The three lowest ³D° levels of C⁴⁺, with the nucleus screened at κ = 0.05

Two electrons move in continuous space around a fixed nucleus of charge 6. In atomic units,
H = p₁²/2 + p₂²/2 − 6exp(−0.05r₁)/r₁ − 6exp(−0.05r₂)/r₂ + 1/r₁₂.
The ³D° sector has L = 2, odd parity and antisymmetry in the positions of 1 and 2. It has no s orbitals, so its continuum starts at E∞, the screened 2p energy of C⁵⁺. Enclose its lowest levels E₁ ≤ E₂ ≤ E₃, relative to the binding energies Bₖ = E∞ − Eₖ, taking the bound on E₄ from a homotopy.

Bounds and the final ranges are rounded outwards (lower ends down, upper ends up), but Ritz values along the path to the nearest. Gaps, shortfalls and margins come from the printed numbers, unless stated otherwise.

The start. Dropping 1/r₁₂ leaves H(0), two electrons in −6exp(−0.05r)/r. Counting nodes in interval arithmetic gives −4.206149761 ≤ E∞ ≤ −4.206149760. Every other orbital with l ≥ 1 lies above −1.8, and twice that exceeds E∞, so below E∞ one electron stays in 2p. Screening raises a level by between 0 and 0.3:
orbital | Coulomb | screened ≥ | Coulomb + 0.3
3d | −2.00000 | −1.71274 | −1.70000
4d | −1.12500 | −0.84973 | −0.82500
5d | −0.72000 | −0.45924 | −0.42000
6d | −0.50000 | −0.25581 | −0.20000
7d | −0.36735 | −0.14129 | −0.06735
8d | −0.28125 | −0.07450 | 0.01875
9d | −0.22222 | −0.03557 | 0.07778
Adding E∞, the lowest ³D° levels of H(0) are at least −5.9189 (2p3d), −5.0559 (2p4d), −4.6654 (2p5d), −4.4620 (2p6d), −4.3475 (2p7d), −4.2807 (2p8d) and −4.2418 (2p9d).

The homotopy. H(t) = H(0) + t/r₁₂ increases with t, so a lower bound on a level holds for all later t. Each step picks a t at which level j is still under the known bound ρ on level j + 1, and bounds level j by Temple's inequality, Eⱼ ≥ ⟨H⟩ − σ²/(ρ − ⟨H⟩), for a function of 147 terms with variance σ². It starts from H(0)'s level 7, and rounds each bound down:
t | known | ⟨H(t)⟩ | σ² | new
0.52 | E₇ ≥ −4.2418 | −4.24249 | 3.01e-7 | E₆ ≥ −4.243
1 | E₆ ≥ −4.243 | −4.25008 | 8.96e-7 | E₅ ≥ −4.2503
1 | E₅ ≥ −4.2503 | −4.32202 | 2.68e-5 | E₄ ≥ −4.3224
So the index falls from 7 to 4, and that level's Ritz value at t = 1 is −4.3224.

The lowest Ritz values along the path, in the homotopy's space of 147 terms:
t | E₁ | E₂ | E₃ | E₄ | E₅
0 | −5.9189 | −5.0559 | −4.6654 | −4.4619 | −4.3474
0.25 | −5.7654 | −4.9692 | −4.6103 | −4.4245 | −4.3210
0.5 | −5.6176 | −4.8858 | −4.5574 | −4.3887 | −4.2959
0.75 | −5.4755 | −4.8057 | −4.5068 | −4.3547 | −4.2722
1 | −5.3392 | −4.7289 | −4.4585 | −4.3224 | −4.2501

Temple and Lehmann. Take the bound on E₄ as ρ = −4.3224. No level lies between E₃ and ρ, so (H − E₃)(H + 4.3224) ≥ 0. Any ψ with ⟨H⟩ < −4.3224 and variance σ² then gives E₃ ≥ ⟨H⟩ − σ²/(−4.3224 − ⟨H⟩). Temple's bound uses the third Rayleigh–Ritz function, and Lehmann's the function that maximizes the right-hand side, among
ψ = [Aw₂P(Ω) + Aw₁P(Ω − 2)] exp(−3r₁ − 0.77r₂) + Aw₂P(Ω − 2) exp(−4.5r₁ − 4.5r₂) − (1 ↔ 2),
where wⱼ = xⱼ + iyⱼ, A = w₁z₂ − z₁w₂, and each P(n) is any polynomial of degree n in r₁, r₂, r₁₂ (absent for n < 0). The table gives the Ritz upper bound, that function's variance, the two lower bounds, and the gap from Lehmann to Ritz.
Ω | terms | Ritz | σ² | Temple | Lehmann | gap/B₃ | seconds
1 | 4 | −1.68 | 2.10 | – | – | – | 0.09
2 | 12 | −4.421 | 0.0188 | −4.62 | −4.475 | 0.21 | 0.3
3 | 28 | −4.449 | 0.0233 | −4.64 | −4.461 | 0.048 | 0.6
4 | 55 | −4.4574 | 0.00669 | −4.507 | −4.4588 | 0.0055 | 0.8
5 | 96 | −4.45846 | 8.63e-4 | −4.4649 | −4.45869 | 9.1e-4 | 2
6 | 154 | −4.458541 | 9.02e-5 | −4.45921 | −4.458589 | 1.9e-4 | 5
Up to Ω = 1 the Ritz value exceeds −4.3224, so no lower bound is given. Interval arithmetic certifies −4.458589 ≤ E₃ ≤ −4.458541, and the upper bound gives the scale B₃ ≈ 0.2524.

A certificate of 10 terms:
ψ = (1 − 1.082r₂ − 0.01224r₁₂ + 0.333r₂² + 0.00588r₂r₁₂ − 0.02953r₂³ − 0.0006266r₂²r₁₂) Aw₂ exp(−3r₁ − 0.77r₂) + (−2.142r₂ − 1.066r₁ + 1.34r₁₂) Aw₂ exp(−4.5r₁ − 4.5r₂) − (1 ↔ 2)
has ⟨H⟩ ≈ −4.36778 and σ² ≈ 0.004206. Subtracting 0.004206/0.04538 gives E₃ ≥ −4.4605, which is 0.0078 B₃ short of the upper bound. Refitting without each term in turn, with unrounded coefficients, multiplies the shortfall by 2.1, 2.9, 1.1, 4.2, 1.1, 6.5, 1.1, 1.2, 1.1, 1.1.

Where the slack in E₃ is. By quadrature, each range of the larger distance holds these shares of the Ritz function's probability and variance:
max(r₁, r₂) | probability at Ω = 5 | σ² at Ω = 2 | σ² at Ω = 5
below 0.3 | < 0.1% | 3.3% | 29.2%
0.3 to 2 | 5.8% | 77.6% | 52.3%
2 to 7 | 34.7% | 14.9% | 12.8%
7 to 20 | 59.5% | 4.2% | 5.5%
above 20 | < 0.1% | < 0.1% | 0.2%

Level 2. The lower bound on E₃, rounded down, now serves as ρ = −4.459, with
ψ = [Aw₂P(Ω) + Aw₁P(Ω − 2)] exp(−3r₁ − 1.6r₂) + Aw₂P(Ω − 2) exp(−4.5r₁ − 4.5r₂) − (1 ↔ 2).
Ω | terms | Ritz | σ² | Temple | Lehmann | gap/B₂ | seconds
1 | 4 | −4.6158 | 0.1338 | −5.47 | −5.35 | 1.4 | 0.05
2 | 12 | −4.7186 | 0.0259 | −4.819 | −4.749 | 0.058 | 0.2
3 | 28 | −4.7282 | 0.00325 | −4.741 | −4.7299 | 0.0033 | 0.3
4 | 55 | −4.72888 | 2.38e-4 | −4.72977 | −4.72900 | 2.3e-4 | 0.6
5 | 96 | −4.7289118 | 1.31e-5 | −4.728961 | −4.7289197 | 1.5e-5 | 1
6 | 154 | −4.72891299 | 5.70e-7 | −4.7289152 | −4.72891351 | 9.9e-7 | 3
At Ω = 2, by the unrounded values, Lehmann gives up about 0.0056 in ⟨H⟩ to cut σ² from 0.0259 to 0.00889. So −4.72891351 ≤ E₂ ≤ −4.72891299, and the upper bound gives the scale B₂ ≈ 0.5228.

A certificate of 9 terms:
ψ = (1 − 0.24r₂ + 0.083r₁₂ − 0.076r₁r₂ − 0.031r₂r₁₂ + 0.074r₁r₁₂ − 0.036r₂³ + 0.029r₁r₂² − 0.028r₁r₂r₁₂) Aw₂ exp(−3r₁ − 1.6r₂) − (1 ↔ 2)
has ⟨H⟩ ≈ −4.72486 and σ² ≈ 0.00252. Subtracting 0.00252/0.26586 gives E₂ ≥ −4.7344, which is 0.010 B₂ short of the upper bound. Refitted without each term in turn, the shortfall grows by factors of 30, 4.7, 1.9, 1.9, 1.7, 1.9, 22, 1.7, 1.6.

What mattered for E₂. With the space at Ω = 5 restricted in one way at a time, the unrounded bounds lie this far from the unrounded Ritz value at Ω = 6, in units of B₂:
restriction | terms | Ritz above | Lehmann below
full space | 96 | 2.3e-6 | 1.3e-5
without exp(−4.5r₁ − 4.5r₂) | 76 | 9.1e-6 | 9.6e-5
no r₁₂ in P | 41 | 0.0021 | 0.029
even powers of r₁₂ in P | 60 | 2.0e-4 | 0.012
P linear in r₁₂ | 68 | 1.9e-5 | 0.0011
P quadratic in r₁₂ | 84 | 2.6e-6 | 5.7e-5
only the factor Aw₂ | 76 | 3.1e-6 | 2.0e-5

Level 1. The lower bound on E₂, rounded down, now serves as ρ = −4.729, with
ψ = [Aw₂P(Ω) + Aw₁P(Ω − 2)] exp(−3r₁ − 2.2r₂) + Aw₂P(Ω − 2) exp(−4.5r₁ − 4.5r₂) − (1 ↔ 2).
Ω | terms | Ritz | σ² | Temple | Lehmann | gap/B₁ | seconds
0 | 1 | −5.21 | 0.246 | −5.73 | −5.73 | 0.46 | 0.04
1 | 4 | −5.327 | 0.0348 | −5.386 | −5.357 | 0.026 | 0.05
2 | 12 | −5.33869 | 0.00300 | −5.3437 | −5.3398 | 9.8e-4 | 0.2
3 | 28 | −5.339196 | 1.99e-4 | −5.33953 | −5.339277 | 7.1e-5 | 0.4
4 | 55 | −5.3392134 | 9.96e-6 | −5.339230 | −5.3392218 | 7.4e-6 | 0.6
5 | 96 | −5.33921396 | 9.11e-7 | −5.3392155 | −5.33921495 | 8.7e-7 | 1
So −5.33921495 ≤ E₁ ≤ −5.33921396, and the upper bound gives the scale B₁ ≈ 1.133.

A certificate of 8 terms:
ψ = (1 + 0.29r₂ + 0.18r₁₂ + 0.13r₂² − 0.071r₁r₂ + 0.071r₁r₁₂ − 0.02r₁₂² + 0.032r₂³) Aw₂ exp(−3r₁ − 2.2r₂) − (1 ↔ 2)
has ⟨H⟩ ≈ −5.338645 and σ² ≈ 7.19e-4. Subtracting 7.19e-4/0.609645 gives E₁ ≥ −5.33983, which is 5.4e-4 B₁ short of the upper bound. Refitted without each term in turn, the shortfall grows by factors of 81, 3.7, 11, 1.7, 4.1, 4.4, 2.4, 1.5.

Uncertified moments of three trial functions for E₁, where a cusp is the mean logarithmic slope of ψ/A at contact:
function | Ritz, Ω = 2 | Lehmann, Ω = 2 | Ritz, Ω = 5
⟨r₁⟩ = ⟨r₂⟩ | 1.444 | 1.415 | 1.452
⟨r₁₂⟩ | 2.194 | 2.136 | 2.209
⟨1/r₁₂⟩ | 0.5355 | 0.5484 | 0.5336
cusp in r₁ (Kato's value: −3) | −3.004 | −3.000 | −2.999

What the starting level buys:
start at t = 0 | steps in t | E₄ ≥ | margin over E₃'s upper bound, in B₃
E₄ ≥ −4.462 | none | −4.462 | too low
E₅ ≥ −4.3475 | 0.795 | −4.3499 | 0.43
E₆ ≥ −4.2807 | 0.65, 1 | −4.3225 | 0.54
E₇ ≥ −4.2418 | 0.52, 1, 1 | −4.3224 | 0.54

What follows. One unit of energy is about 27.211 eV, and the approximate values come from the lower ends. The last 2 columns show how far each lower bound falls short of the best upper one, divided by that level's scale.
k | Bₖ | ≈ Bₖ in eV | H(0) | Lehmann
1 | 1.13306419 to 1.13306519 | 30.8 | 0.51 | 8.7e-7
2 | 0.52276322 to 0.52276375 | 14.2 | 0.63 | 9.9e-7
3 | 0.252391 to 0.252440 | 6.87 | 0.82 | 1.9e-4
The fourth ³D° level is bound by at most 0.12.